Ground-state bootstrap of four planar rotors with antiferromagnetic coupling

The angles φⱼ have period 2π, and nⱼ = −i ∂/∂φⱼ has no cut-off. H = n₁² + n₂² + n₃² + n₄² + V, with
  V = −4 cos φ₁ − 4 cos φ₂ − 4 cos φ₃ − 4 cos φ₄ + 4 cos(φ₁ − φ₂) + 4 cos(φ₂ − φ₄) + 4 cos(φ₂ − φ₃).
Bound the ground energy E₀ on both sides.

Bounds, including derived ones, are rounded outwards (lower ones down, upper ones up). Gaps and growth factors come from the printed numbers.

The ground state is invariant under (φ₁, φ₂, φ₃, φ₄) → (−φ₁, −φ₂, −φ₃, −φ₄), (φ₃, φ₄) → (φ₄, φ₃) and (φ₁, φ₃) → (φ₃, φ₁). For an angle θ, write i[H, θ] = 2κm with [θ, m] = i, and V′ = i[m, V]. The stationarity of m sin tθ is the recursion 2κt⟨m cos tθ m⟩ = ⟨V′ sin tθ⟩ − ½κt³⟨cos tθ⟩. For instance, at t = 1:
  θ = φ₁: κ = 1, m = n₁, V′ = 4 sin φ₁ − 4 sin(φ₁ − φ₂)
    ⟨m cos θ m⟩ = 1 − 0.25⟨cos φ₁⟩ − ⟨cos φ₂⟩ − ⟨cos 2φ₁⟩ + ⟨cos(2φ₁ − φ₂)⟩
  θ = φ₁ − φ₂: κ = 2, m = 0.5n₁ − 0.5n₂, V′ = 2 sin φ₁ − 2 sin φ₂ − 4 sin(φ₁ − φ₂) + 2 sin(φ₂ − φ₄) + 2 sin(φ₂ − φ₃)
    ⟨m cos θ m⟩ = −0.5 + 0.25⟨cos φ₁⟩ + 0.25⟨cos φ₂⟩ − 0.25⟨cos(φ₁ − φ₄)⟩ − 0.25⟨cos(φ₁ − φ₃)⟩ − 0.25⟨cos(φ₁ − φ₂)⟩ − 0.25⟨cos(2φ₁ − φ₂)⟩ − 0.25⟨cos(φ₁ − 2φ₂)⟩ + 0.5⟨cos(2φ₁ − 2φ₂)⟩ + 0.25⟨cos(φ₁ − 2φ₂ + φ₃)⟩ + 0.25⟨cos(φ₁ − 2φ₂ + φ₄)⟩
  θ = φ₂: κ = 1, m = n₂, V′ = 4 sin φ₂ + 4 sin(φ₁ − φ₂) − 4 sin(φ₂ − φ₄) − 4 sin(φ₂ − φ₃)
    ⟨m cos θ m⟩ = 1 − ⟨cos φ₁⟩ − 0.25⟨cos φ₂⟩ − ⟨cos φ₃⟩ − ⟨cos φ₄⟩ − ⟨cos 2φ₂⟩ + ⟨cos(φ₁ − 2φ₂)⟩ + ⟨cos(2φ₂ − φ₄)⟩ + ⟨cos(2φ₂ − φ₃)⟩

For a real periodic F, H is the local energy ε = (H exp F)/exp F plus a positive form in the operators ∂ⱼ − ∂ⱼF. Take
  F = 1.1 cos φ₁ + 0.1 cos φ₂ + 1.1 cos φ₃ + 1.1 cos φ₄ − 0.6 cos(φ₁ − φ₂) − 0.6 cos(φ₂ − φ₄) − 0.6 cos(φ₂ − φ₃)
  ∂₁F = −1.1 sin φ₁ + 0.6 sin(φ₁ − φ₂)
  ∂₂F = −0.1 sin φ₂ − 0.6 sin(φ₁ − φ₂) + 0.6 sin(φ₂ − φ₄) + 0.6 sin(φ₂ − φ₃)
  ∂₃F = −1.1 sin φ₃ − 0.6 sin(φ₂ − φ₃)
  ∂₄F = −1.1 sin φ₄ − 0.6 sin(φ₂ − φ₄)
  ε = −2.9 − 2.84 cos φ₁ − 1.92 cos φ₂ − 2.84 cos φ₃ − 2.84 cos φ₄ + 0.605 cos 2φ₁ − 0.36 cos(φ₁ − φ₄) − 0.36 cos(φ₁ − φ₃) + 2.8 cos(φ₁ − φ₂) + 0.005 cos 2φ₂ + 2.8 cos(φ₂ − φ₄) + 2.8 cos(φ₂ − φ₃) + 0.605 cos 2φ₃ − 0.36 cos(φ₃ − φ₄) + 0.605 cos 2φ₄ − 0.66 cos(2φ₁ − φ₂) − 0.06 cos(φ₁ − 2φ₂) − 0.06 cos(2φ₂ − φ₄) − 0.06 cos(2φ₂ − φ₃) − 0.66 cos(φ₂ − 2φ₄) − 0.66 cos(φ₂ − 2φ₃) + 0.36 cos(2φ₁ − 2φ₂) + 0.36 cos(φ₁ − 2φ₂ + φ₃) + 0.36 cos(φ₁ − 2φ₂ + φ₄) + 0.36 cos(2φ₂ − 2φ₄) + 0.36 cos(2φ₂ − φ₃ − φ₄) + 0.36 cos(2φ₂ − 2φ₃)
A sum of squares proves ε ≥ −14.2, so E₀ ≥ −14.2.

At level L, an operator O combines products of up to L of V's exponentials, and of up to L − 1 with one nⱼ. Every state has ⟨O†O⟩ ≥ 0, and the ground state is stationary and has ⟨O†[H, O]⟩ ≥ 0 too. The least and greatest ⟨H⟩ that they allow bound E₀, by exactly checked semidefinite duals. The gap is from the lower bound to the best trial energy, relative to the zero-point energy, E₀ − min V ≈ 7.08.

L | operators | lower, from ⟨O†O⟩ alone | lower | upper | gap | seconds
1 | 19 | −13.47 | −13.38 | none | 0.065 | 0.2
2 | 143 | −12.943 | −12.9253 | −10.51 | 6.8×10⁻⁴ | 24

Trial states give E₀ ≤ −12.46 (a product state) and E₀ ≤ −12.9205 (all |nⱼ| ≤ 6). With constraints left out at level 2:

restriction | lower | distance from the best trial energy grows by
⟨O†[H, O]⟩ ≥ 0 only at level 1, stationarity kept | −12.941 | ×4.3
no product of two exponentials | −12.957 | ×7.6
no new operator uses φ₁ − φ₂, φ₂ − φ₄ or φ₂ − φ₃ | −12.938 | ×3.6

The constraints bound other means too. The last two columns are uncertified.

mean of | certified at level 2, with ⟨H⟩ ≤ the trial energy | an optimum of ⟨O†O⟩ ≥ 0 at level 1 | product state
cos(φ₁ − φ₂) | [−0.7735, −0.7714] | −0.77 | −0.75
cos φ₁ | [0.8426, 0.8441] | 0.84 | 0.87
cos φ₂ | [−0.7858, −0.7829] | −0.76 | −0.86
n₁² | [0.8573, 0.8620] | 0.73 | 0.90

The mean of −4 cos φ₂ is provably positive, so that term is frustrated. O = 0.6 sin φ₁ − sin φ₂ + 0.6 sin φ₃ + 0.6 sin φ₄ has zero mean, ⟨O[H, O]⟩ ≤ 1.504 and ⟨O²⟩ ≥ 1.038, so E₁ − E₀ ≤ 1.449 (diagonalization gives 1.352). The harmonic approximation min V + ½Σω, with min V ≈ −20 and ω ≈ 1.46, 4, 4, 5.46, gives −12.54, which is provably too high.